Weighted clusters for a compass–Γ-type model on the hexagonal close-packed lattice, K = (−1, −1), Γ = −0.3

Spins 1/2 with Pauli matrices σ = (X, Y, Z) sit on the infinite hexagonal close-packed lattice. Its 3D cell has two sites (A1, A2), and A1(1,0,0) is A1 shifted by (1,0,0) cells. Each cell's twelve bonds form two symmetry classes:
class 1, K₁ = −1: x-bonds A1–A1(1,0,0), A1–A1(0,1,0), A1–A1(1,1,0), A2–A2(1,0,0), A2–A2(0,1,0), A2–A2(1,1,0) (in a layer, making sheets)
class 2, K₂ = −1: y-bonds A1–A2, A1–A2(−1,0,0), A1–A2(0,1,0), A1–A2(0,0,1), A1–A2(−1,0,1), A1–A2(0,1,1) (between layers, making a connected net)
H = Σ K σᵞᵢσᵞⱼ + Γ Σ (σᵅᵢσᵝⱼ + σᵝᵢσᵅⱼ) counts each bond once, with Γ = −0.3. Here γ is the bond's own axis, and α and β are the other two. Bound the ground-state energy per site, e.

Bounds are rounded outwards (lower ones down, upper ones up). Unless stated otherwise, gaps and percentages come from the printed numbers.

Let k₁, k₂ be the means of ⟨σᵞσᵞ⟩ over each class and g₁, g₂ those of ⟨σᵅσᵝ + σᵝσᵅ⟩ over each class. Then e = −3k₁ − 3k₂ − 0.9 g₁ − 0.9 g₂. One bond is diagonal in Bell states, with levels 1, 1, −0.4, −1.6. Term by term, e ≥ −6 × 1.6 = −9.6000.

Any state bounds e from above. These repeat a unit along the given cell vectors, perhaps with commuting or disjoint gates on top, so that interval arithmetic can evaluate them on the infinite lattice.
optimized unit | repeated by | e ≤
two unentangled spins | (1,0,0) (0,1,0) (0,0,1) | −3.4672
two spins with 12 commuting gates exp(−iθSᶻSᶻ), one a bond, in local axes | (1,0,0) (0,1,0) (0,0,1) | −3.6864
one 16-site cluster | (2,3,0) (1,0,1) (1,−1,−1) | −3.5773
one 16-site cluster joined by four 4-site gates | (2,0,0) (1,2,−1) (0,2,1) | −3.6293

For Anderson's cluster bound, spread one cell's total couplings, −6 for k₁, −6 for k₂, −1.8 for g₁ and −1.8 for g₂, over the matching terms in a cluster, to make an operator W. Averaged over its symmetry copies, ⟨W⟩ = 2e in the ground state, so e ≥ λ/2 for its lowest eigenvalue λ. The weights can be tuned, and other terms added with weights that cancel over equivalent places, since neither changes that average. These are five of 38 clusters tried with tuned weights, each the best trade-off of bound and simplicity in its size range, except IV, picked as a weaker contrast:
I, a triangle with two of its 22 neighbours: A1, A2, A2(0,1,0), A1(1,0,0), A1(1,1,0)
II, a triangle with four of its 22 neighbours: A1, A2, A2(0,1,0), A2(−1,0,0), A2(1,1,0), A1(1,0,0), A1(1,1,0)
III, a triangle with five of its 22 neighbours: A1, A2, A2(0,1,0), A2(−1,0,0), A1(1,0,0), A1(1,1,0), A1(0,1,0), A1(0,−1,0)
IV, a class-1 triangle with five of its 23 neighbours: A1, A1(1,0,0), A1(0,−1,0), A2, A2(0,0,1), A1(1,1,0), A1(1,−1,0), A1(−1,−1,0)
V, a triangle with eight of its 22 neighbours: A1, A2, A2(0,1,0), A2(−1,0,0), A2(1,1,0), A1(1,0,0), A1(1,1,0), A1(0,1,0), A1(0,−1,0), A1(−1,0,0), A1(−1,−1,0)

The table has certified lower bounds on e, with the number of free weights in brackets. The gap is from a row's best bound to the best trial state's energy, relative to that energy's magnitude, 3.6864.
cluster | sites | bonds by class | equal weights | tuned weights | added pair terms | added four-site terms | gap | seconds
I | 5 | 4+4 | −4.7398 | −4.6631 (6) | −4.5901 (33) | −4.5901 (114) | 25% | 0.3
II | 7 | 8+7 | −4.3671 | −4.3252 (14) | −4.2281 (85) | not run | 15% | 3
III | 8 | 10+7 | −4.4335 | −4.2446 (16) | −4.0744 (104) | not run | 11% | 11
IV | 8 | 9+6 | −4.8620 | −4.7400 (2) | −4.1922 (16) | none free | 14% | 0.9
V | 11 | 17+11 | −4.2414 | −4.0607 (28) | not run | not run | 10% | 8
On V, tuned weights close 33% of the gap from −4.2414.

Number the sites of II from 1 to 7. Each row's terms share its weight evenly.
for | terms | equal weight | mean in a ground state of that W | tuned weight
k₁ | 1–6, 1–7 | −1.5 | 0.471 | −2.2
k₁ | 2–3 | −0.75 | 0.619 | −0.6
k₁ | 2–4, 3–4 | −1.5 | 0.644 | −1.2
k₁ | 2–5, 3–5 | −1.5 | 0.562 | −1.5
k₁ | 6–7 | −0.75 | 0.526 | −0.5
k₂ | 1–2, 1–3 | −12/7 | 0.440 | −2.3
k₂ | 1–4 | −6/7 | 0.481 | −0.8
k₂ | 2–6, 3–7 | −12/7 | 0.436 | −1.8
k₂ | 5–6, 5–7 | −12/7 | 0.511 | −1.1
g₁ | 1–6, 1–7 | −0.45 | 0.737 | −0.5
g₁ | 2–3 | −0.225 | 0.578 | −0.4
g₁ | 2–4, 3–4 | −0.45 | 0.667 | −0.4
g₁ | 2–5, 3–5 | −0.45 | 0.546 | −0.4
g₁ | 6–7 | −0.225 | 0.841 | −0.1
g₂ | 1–2, 1–3 | −18/35 | 0.746 | −0.7
g₂ | 1–4 | −9/35 | 0.830 | −0.3
g₂ | 2–6, 3–7 | −18/35 | 0.698 | −0.5
g₂ | 5–6, 5–7 | −18/35 | 0.811 | −0.3
Equal weights let k₁ be 0.471 on 1–6 but 0.644 on the equivalent 2–4. Tuning gives these two terms the weights −1.1 and −0.60, and both means become 0.548 in a mixture of the tuned W's lowest states. With these rounded weights, interval Cholesky factorization proves W ≥ −8.6533, so e ≥ −4.3267. The table's −4.3252 comes from a separate certificate, with the weights tuned to seven decimals.

That optimum still tells apart operators that the lattice makes equivalent. Added terms equalize the sets (a), (b) and (c) in turn, each the best of up to four tried, using 21 of the 71 further free weights.
set | added terms | mean just before its turn | weight
(a) | Y₁Z₂, Y₁Z₃ | 0.168 | 0.59
(a) | Z₁Y₂, Z₁Y₃ | 0.110 | −0.58
(a) | Y₁Z₄ | 0.188 | 0.5
(a) | Z₁Y₄ | 0.069 | −0.33
(a) | Y₂Z₆, Y₃Z₇ | 0.130 | −0.4
(a) | Z₂Y₆, Z₃Y₇ | 0.137 | −0.14
(a) | Y₅Z₆, Y₅Z₇ | 0.128 | 0.14
(a) | Z₅Y₆, Z₅Y₇ | 0.152 | 0.22
(b) | X₁Y₂, X₁Y₃ | 0.191 | 0.38
(b) | Y₁X₂, Y₁X₃ | 0.128 | −0.42
(b) | X₁Y₄ | 0.234 | 0.4
(b) | Y₁X₄ | 0.135 | −0.16
(b) | X₂Y₆, X₃Y₇ | 0.162 | −0.49
(b) | Y₂X₆, Y₃X₇ | 0.187 | −0.28
(b) | X₅Y₆, X₅Y₇ | 0.179 | 0.37
(b) | Y₅X₆, Y₅X₇ | 0.214 | 0.2
(c) | X₁Y₆, X₁Y₇ | 0.116 | −0.45
(c) | Y₁X₆, Y₁X₇ | 0.131 | −0.12
(c) | X₂Y₃, Y₂X₃ | 0.147 | 0.07
(c) | X₂Y₄, X₃Y₄ | 0.168 | 0.18
(c) | Y₂X₄, Y₃X₄ | 0.157 | 0.2
(c) | X₂Y₅, X₃Y₅ | 0.148 | 0.06
(c) | Y₂X₅, Y₃X₅ | 0.133 | −0.15
(c) | X₆Y₇, Y₆X₇ | 0.142 | 0.21
The 18 earlier weights are now −2.63, −0.82, −1.1, −1.31, −0.14, −2.77, −0.83, −1.51, −0.89, −0.12, −0.48, −0.63, −0.48, −0.09, −0.72, −0.24, −0.68, −0.16. With this rounding, W ≥ −8.5916, so e ≥ −4.2958, a gain of 0.0309. With unrounded weights, the three steps bring 39%, 41% and 20% of the gain. The table's −4.2281 comes from a separate certificate, with all 85 free weights tuned to seven decimals.

The best lower bound is the table's entry for V with tuned weights, whose certificate isn't printed. So −4.0607 ≤ e ≤ −3.6864, which is 0.2192 to 0.5935 below the unentangled state's −3.4672.
uncertified mean | optimum of cluster V | best trial state | difference × coefficient in e
k₁ | 0.4786 | 0.4284 | 0.1506
k₂ | 0.4914 | 0.4689 | 0.0675
g₁ | 0.5816 | 0.5630 | 0.0167
g₂ | 0.6971 | 0.5422 | 0.1394
The last column adds up to 0.3742, which differs from cluster V's gap of 0.3743 owing to rounding.

Retuning cluster III, without added terms, at other values of Γ gives these bounds, beside its uncertified means:
Γ | e ≥ | k₁ | k₂ | g₁ | g₂
−0.9 | −7.0643 | 0.48 | 0.38 | 0.75 | 0.91
−0.7 | −6.0764 | 0.48 | 0.40 | 0.74 | 0.89
−0.5 | −5.1184 | 0.50 | 0.43 | 0.73 | 0.83
−0.1 | −3.6379 | 0.57 | 0.57 | 0.30 | 0.35
0.1 | −3.6379 | 0.57 | 0.57 | −0.30 | −0.35
0.5 | −5.1184 | 0.50 | 0.43 | −0.73 | −0.83
Used as a trial state at another Γ, the original ground state has energy e + (3g₁ + 3g₂)(Γ + 0.3), which can't be below that row's bound. Since e ≤ −3.6864, Γ = −0.1 gives 3g₁ + 3g₂ ≥ (−3.6379 + 3.6864)/0.2 ≥ 0.242 and Γ = −0.9 gives 3g₁ + 3g₂ ≤ (−7.0643 + 3.6864)/(−0.6) ≤ 5.630.